Four estimates tested against bounds for atoms coupled to cavities on a sawtooth ring of three triangles

The bonds ⟨ij⟩ are 1–2, 1–3, 1–5, 1–6, 2–3, 3–4, 3–5, 4–5, 5–6. N bosonic excitations hop by −Σ t(bᵢ†bⱼ + bⱼ†bᵢ). On sites 2, 4 and 6 a two-level atom holds at most one, at energy δ, and elsewhere a cavity holds any number, at energy 0. On which side of the lowest eigenvalue E₀ do the usual estimates from three moments of a state φ fall?
  (a) N = 3; t = 2 on 1–3, 1–5, 3–5 and 1 elsewhere; δ = −3; φ is built from a configuration of lowest energy
  (b) N = 3; t = 3; δ = −4; φ is built from a configuration of lowest energy

Bounds are rounded outwards (lower ones down, upper ones up), while estimates and Ritz values are rounded to the nearest. Percentages come from the rounded numbers as printed.

(a) Use the symmetric wavefunction ψ of the N positions, labelled by the sites' occupations. A hop from a site with n bosons then carries a factor n. No off-diagonal element is positive, so by Perron–Frobenius some ground state is nonnegative and has every symmetry. Up to the site permutations (1 3 5)(2 4 6) and (1 3)(4 6), the amplitudes (with their weights) are ψ₁ on 300000 (3), ψ₂ on 210000 (18), ψ₃ on 201000 (18), ψ₄ on 200100 (9), ψ₅ on 111000 (18), ψ₆ on 110100 (36), ψ₇ on 110010 (36), ψ₈ on 110001 (18), ψ₉ on 101010 (6), ψ₁₀ on 010101 (6). The weight w counts the configurations that share an amplitude, times N!/Π nᵢ!. H is symmetric for the squared norm Σ wψ², and ⟨H⟩ = Σ wψ(Hψ)/Σ wψ². On the amplitudes, H acts as
  (Hψ)₁ = −6ψ₂ − 12ψ₃
  (Hψ)₂ = −ψ₁ − 3ψ₂ − ψ₃ − 4ψ₅ − 4ψ₇ − 2ψ₈
  (Hψ)₃ = −2ψ₁ − ψ₂ − 6ψ₃ − ψ₄ − 2ψ₅ − 2ψ₇ − 4ψ₉
  (Hψ)₄ = −2ψ₃ − 3ψ₄ − 4ψ₆ − 8ψ₇
  (Hψ)₅ = −4ψ₂ − 2ψ₃ − 3ψ₅ − 2ψ₆ − 4ψ₇
  (Hψ)₆ = −ψ₄ − ψ₅ − 8ψ₆ − 2ψ₇ − 2ψ₈ − ψ₁₀
  (Hψ)₇ = −2ψ₂ − ψ₃ − 2ψ₄ − 2ψ₅ − 2ψ₆ − 5ψ₇ − ψ₈ − ψ₉
  (Hψ)₈ = −2ψ₂ − 4ψ₆ − 2ψ₇ − 6ψ₈
  (Hψ)₉ = −12ψ₃ − 6ψ₇
  (Hψ)₁₀ = −6ψ₆ − 9ψ₁₀

φ = (0, 0, 0, 0, 0, 0, 0, 0, 0, 1) has Hφ = (0, 0, 0, 0, 0, −1, 0, 0, 0, −9) and H²φ = (0, 0, 0, 4, 2, 17, 2, 4, 0, 87). Its means of H, H² and H³ are −54/6, 522/6, −5310/6, so its energy is η = −9, with variance σ² = 6 and third central moment κ = 6. In the span of φ and Hφ, the Ritz values are η + y ± √(y² + σ²) with y = κ/(2σ²), here −17/2 ± √(1/4 + 6) ≈ −11.000, −6.000, and φ's squared overlap with the lower state is p = [1 + y/√(y² + σ²)]/2 ≈ 0.600.

For any positive ψ, the lowest level is a weighted average of the entry-by-entry ratios Hψ/ψ, as the overlap of ψ with that nonnegative ground state shows. So the least ratio is a lower bound (Barta), while ⟨H⟩ is an upper bound. ψ = (53, 34, 53, 39, 34, 27, 36, 25, 53, 23) gives Hψ = (−840, −538, −849, −619, −542, −434, −579, −398, −852, −369), with ratios of about −15.85, −15.82, −16.02, −15.87, −15.94, −16.07, −16.08, −15.92, −16.08, −16.04. The least gives E₀ ≥ −193/12 ≥ −16.0834, and ⟨H⟩ = (−133560 − 329256 − 809946 − 217269 − 331704 − 421848 − 750384 − 179100 − 270936 − 50922)/(8427 + 20808 + 50562 + 13689 + 20808 + 26244 + 46656 + 11250 + 16854 + 3174) ≤ −15.9971.

Hence −16.0834 ≤ E₀ ≤ −15.9971, a gap of 1.2% of the trial energy's depth below the best unsymmetrized configuration (at −9). Numerically (uncertified) E₀ ≈ −15.9978, so the lower bound has over 99% of the slack.

Set against that enclosure, the estimates from φ (with the Ritz values and p unrounded) are
  Weinstein, η − σ: −11.449, above E₀
  Temple, η − σ²/(β − η) with the upper Ritz value for β: −11.000, above E₀
  Davidson, which multiplies the lower Ritz value's gain on η by 2 − p: −11.800, above E₀
  connected moments, η − σ⁴/κ: −15.000, above E₀
Temple's formula has returned the lower Ritz value, an upper bound: it needs a β that is at most the second level. Weinstein's interval η ± σ always holds some level, but here not the lowest.

(b) Now
  (Hψ)₁ = −18ψ₂ − 18ψ₃
  (Hψ)₂ = −3ψ₁ − 4ψ₂ − 3ψ₃ − 6ψ₅ − 6ψ₇ − 6ψ₈
  (Hψ)₃ = −3ψ₁ − 3ψ₂ − 9ψ₃ − 3ψ₄ − 6ψ₅ − 6ψ₇ − 6ψ₉
  (Hψ)₄ = −6ψ₃ − 4ψ₄ − 12ψ₆ − 12ψ₇
  (Hψ)₅ = −6ψ₂ − 6ψ₃ − 4ψ₅ − 6ψ₆ − 6ψ₇
  (Hψ)₆ = −3ψ₄ − 3ψ₅ − 11ψ₆ − 6ψ₇ − 3ψ₈ − 3ψ₁₀
  (Hψ)₇ = −3ψ₂ − 3ψ₃ − 3ψ₄ − 3ψ₅ − 6ψ₆ − 7ψ₇ − 3ψ₈ − 3ψ₉
  (Hψ)₈ = −6ψ₂ − 6ψ₆ − 6ψ₇ − 8ψ₈
  (Hψ)₉ = −18ψ₃ − 18ψ₇
  (Hψ)₁₀ = −18ψ₆ − 12ψ₁₀

φ = (0, 0, 0, 0, 0, 0, 0, 0, 0, 1) has Hφ = (0, 0, 0, 0, 0, −3, 0, 0, 0, −12) and H²φ = (0, 0, 0, 36, 18, 69, 18, 18, 0, 198). Its means of H, H² and H³ are −72/6, 1188/6, −21708/6, so η = −12, with σ² = 54 and κ = 54. The Ritz values are −23/2 ± √(1/4 + 54) ≈ −18.865, −4.135, and p ≈ 0.534.

ψ = (53, 36, 55, 46, 37, 34, 41, 29, 56, 33) gives Hψ = (−1638, −1110, −1704, −1414, −1144, −1055, −1268, −898, −1728, −1008), with ratios of about −30.91, −30.83, −30.98, −30.74, −30.92, −31.03, −30.93, −30.97, −30.86, −30.55. The least gives E₀ ≥ −1055/34 ≥ −31.0295, and ⟨H⟩ = (−260442 − 719280 − 1686960 − 585396 − 761904 − 1291320 − 1871568 − 468756 − 580608 − 199584)/(8427 + 23328 + 54450 + 19044 + 24642 + 41616 + 60516 + 15138 + 18816 + 6534) ≤ −30.9191.

Hence −31.0295 ≤ E₀ ≤ −30.9191, a gap of 0.58% of the trial energy's depth below the best unsymmetrized configuration (at −12). Numerically E₀ ≈ −30.9195, so the lower bound has over 99% of the slack.

Set against that enclosure, the estimates from φ (with the Ritz values and p unrounded) are
  Weinstein: −19.348, above E₀
  Temple: −18.865, above E₀
  Davidson: −22.065, above E₀
  connected moments: −66.000, below E₀